The two lowest ²S° levels of Si¹¹⁺, by Lehmann's method

Si¹¹⁺ has three electrons around a clamped point nucleus of charge Z = 14. In the continuum, H = Σᵢ(pᵢ²/2 − 14/rᵢ) + Σᵢ<ⱼ 1/rᵢⱼ hartree. The sector ²S° has spin 1/2, L = 0 and odd parity, with multiplets at E₁ ≤ E₂ ≤ …. Enclose E₁ and E₂.

Bounds and ranges are rounded outwards (lower ends down, upper ends up), with c and η rounded up. Gaps and the last table's ranges come from the printed numbers.

For a large nuclear charge Z, first-order perturbation theory gives:
order as Z → ∞ | configuration | energy | at Z = 14
1 | 2p²3p | −(11/36)Z² + 0.3340Z | −55.21
2 | 2p²4p | −(9/32)Z² + 0.2688Z | −51.36
3 | 2p²5p | −(27/100)Z² + 0.2340Z | −49.64

Lehmann's method needs a proved count of the ²S° levels below some ρ. Bazley's inequality 1/r₁₂ ≥ P(P r₁₂ P)⁻¹P gives solvable Hamiltonians below H, where P projects on pairs from a set of hydrogenic and compact Slater-type orbitals. All omitted orbitals of each l are lowered to the first of them (marked ≥) and feel no repulsion, so the lowest state that uses one is infinitely degenerate, and caps every bound.
orbitals | states | cap (core + omitted orbitals) | E₁ ≥ | E₂ ≥ | E₃ ≥
no repulsion | – | – | −59.889 | −55.125 | −52.92
2p–5p | 20 | ³Pᵉ + ≥6p at −49.683 | −55.706 | −51.789 | −50.041
2p–6p + 2 compact | 70 | ³Pᵉ + ≥7p at −48.872 | −55.557 | −51.652 | −49.911
2p–6p + 14 compact | 377 | ³Pᵉ + ≥7p at −48.759 | −55.374 | −51.503 | −49.763
2p–8p + 25 compact | 1654 | ³Pᵉ + ≥9p at −47.960 | −55.361 | −51.487 | −49.747

From above, 450 Gaussians exp(−Σ aᵢⱼ rᵢ·rⱼ) times u·(v × w), with u, v and w linear in the rᵢ, projected on ²S°, give E₁ ≤ −55.3508506 and E₂ ≤ −51.4751368. E₁ and E₂ are at least 3.8 apart; E₂ and E₃ are at least 1.7 apart. So exactly two levels lie below ρ = −49.747.

If (H − x)(H − ρ)/(H + c) is negative on a j-dimensional trial space, with H + c > 0, at least j levels lie between x and ρ. For normalized Ritz vectors ψᵢ with values Uᵢ, the inverse is needed only on Rᵢ = (H − Uᵢ)ψᵢ, and only from above (Goerisch). Split H into kinetic and potential energy, T + V. In this sector H ≥ −55.361, so a dilation gives 0.76T + V ≥ −55.361/0.76. Hence H + c ≥ 0.24(T + 4) for c = 73.9 ≥ 0.24 × 4 + 55.361/0.76. Heat kernels then give a matrix η ≥ ⟨Rᵢ,(T + 4)⁻¹Rⱼ⟩. As (ρ + c)/0.24 ≤ 101, level i loses about 101ηᵢᵢ/(ρ − Uᵢ) while that is well below the spacings. Otherwise a higher vector's loss can drag down the levels beneath it. The proved bounds solve the whole 2×2 problem, in ball arithmetic.
10 Gaussians (0.2 s):
  U₁ = −55.153, ‖R₁‖² = 69.4, η₁₁ = 0.139, proved E₁ ≥ −59.19
  U₂ = −51.244, ‖R₂‖² = 72.9, η₂₂ = 0.181, proved E₂ ≥ −57.39
30 Gaussians (1.2 s):
  U₁ = −55.341, ‖R₁‖² = 8.79, loss ≈ 101 × 0.00736/5.59 = 0.13, proved E₁ ≥ −55.474
  U₂ = −51.464, ‖R₂‖² = 9.17, loss ≈ 101 × 0.00879/1.72 = 0.52, proved E₂ ≥ −51.968
80 Gaussians (4.1 s):
  U₁ = −55.35053, ‖R₁‖² = 0.886, loss ≈ 101 × 2.94×10⁻⁴/5.60 = 0.0053, proved E₁ ≥ −55.35581
  U₂ = −51.4747, ‖R₂‖² = 0.941, loss ≈ 101 × 3.96×10⁻⁴/1.73 = 0.023, proved E₂ ≥ −51.4978
200 Gaussians (21 s):
  U₁ = −55.350841, ‖R₁‖² = 0.0844, loss ≈ 101 × 1.02×10⁻⁵/5.60 = 1.8×10⁻⁴, proved E₁ ≥ −55.351024
  U₂ = −51.475123, ‖R₂‖² = 0.0837, loss ≈ 101 × 1.49×10⁻⁵/1.73 = 8.7×10⁻⁴, proved E₂ ≥ −51.475990
450 Gaussians (110 s):
  U₁ = −55.3508506, ‖R₁‖² = 0.00861, loss ≈ 101 × 6.67×10⁻⁷/5.60 = 1.2×10⁻⁵, proved E₁ ≥ −55.3508626
  U₂ = −51.4751368, ‖R₂‖² = 0.00839, loss ≈ 101 × 9.28×10⁻⁷/1.73 = 5.4×10⁻⁵, proved E₂ ≥ −51.4751909

Lower bounds with 450 Gaussians, and gaps relative to binding energies of about 8.61 and 4.73:
method | E₁ | E₂
comparison Hamiltonian | −55.361 (0.12%) | −51.487 (0.25%)
Lehmann without the weight 1/(H + c) | −55.35239 (0.018%) | −51.48000 (0.10%)
one vector, ρ = the next comparison level | −55.3508667 (0.00019%) | −51.4751909 (0.0011%)
one vector, ρ = the bound just proved for the level above | −55.3508667 (0.00019%) | −51.4751909 (0.0011%)
both vectors together | −55.3508626 (0.00014%) | −51.4751909 (0.0011%)
For E₁, moving ρ from −51.487 to −49.747 by including the higher vector narrows the gap by a factor of 1.3.

Only a core of unnatural parity couples with a free electron to S°. The ²S° continuum starts at the lowest ³Pᵉ level of Si¹²⁺, which a separate calculation puts in [−46.742391, −46.742390]. The best enclosures follow, with each binding energy also written as 72/ν². The last two columns are the trial states', and uncertified.
i | Eᵢ | Eᵢ − E₁ | binding | ν | ⟨Σrᵢ⟩ | repulsion
1 | [−55.3508626, −55.3508506] | 0 | [8.608459, 8.608473] | [2.8920326, 2.8920350] | 1.71 | 4.400
2 | [−51.4751909, −51.4751368] | [3.875659, 3.875726] | [4.732745, 4.732801] | [3.900381, 3.900405] | 2.56 | 3.536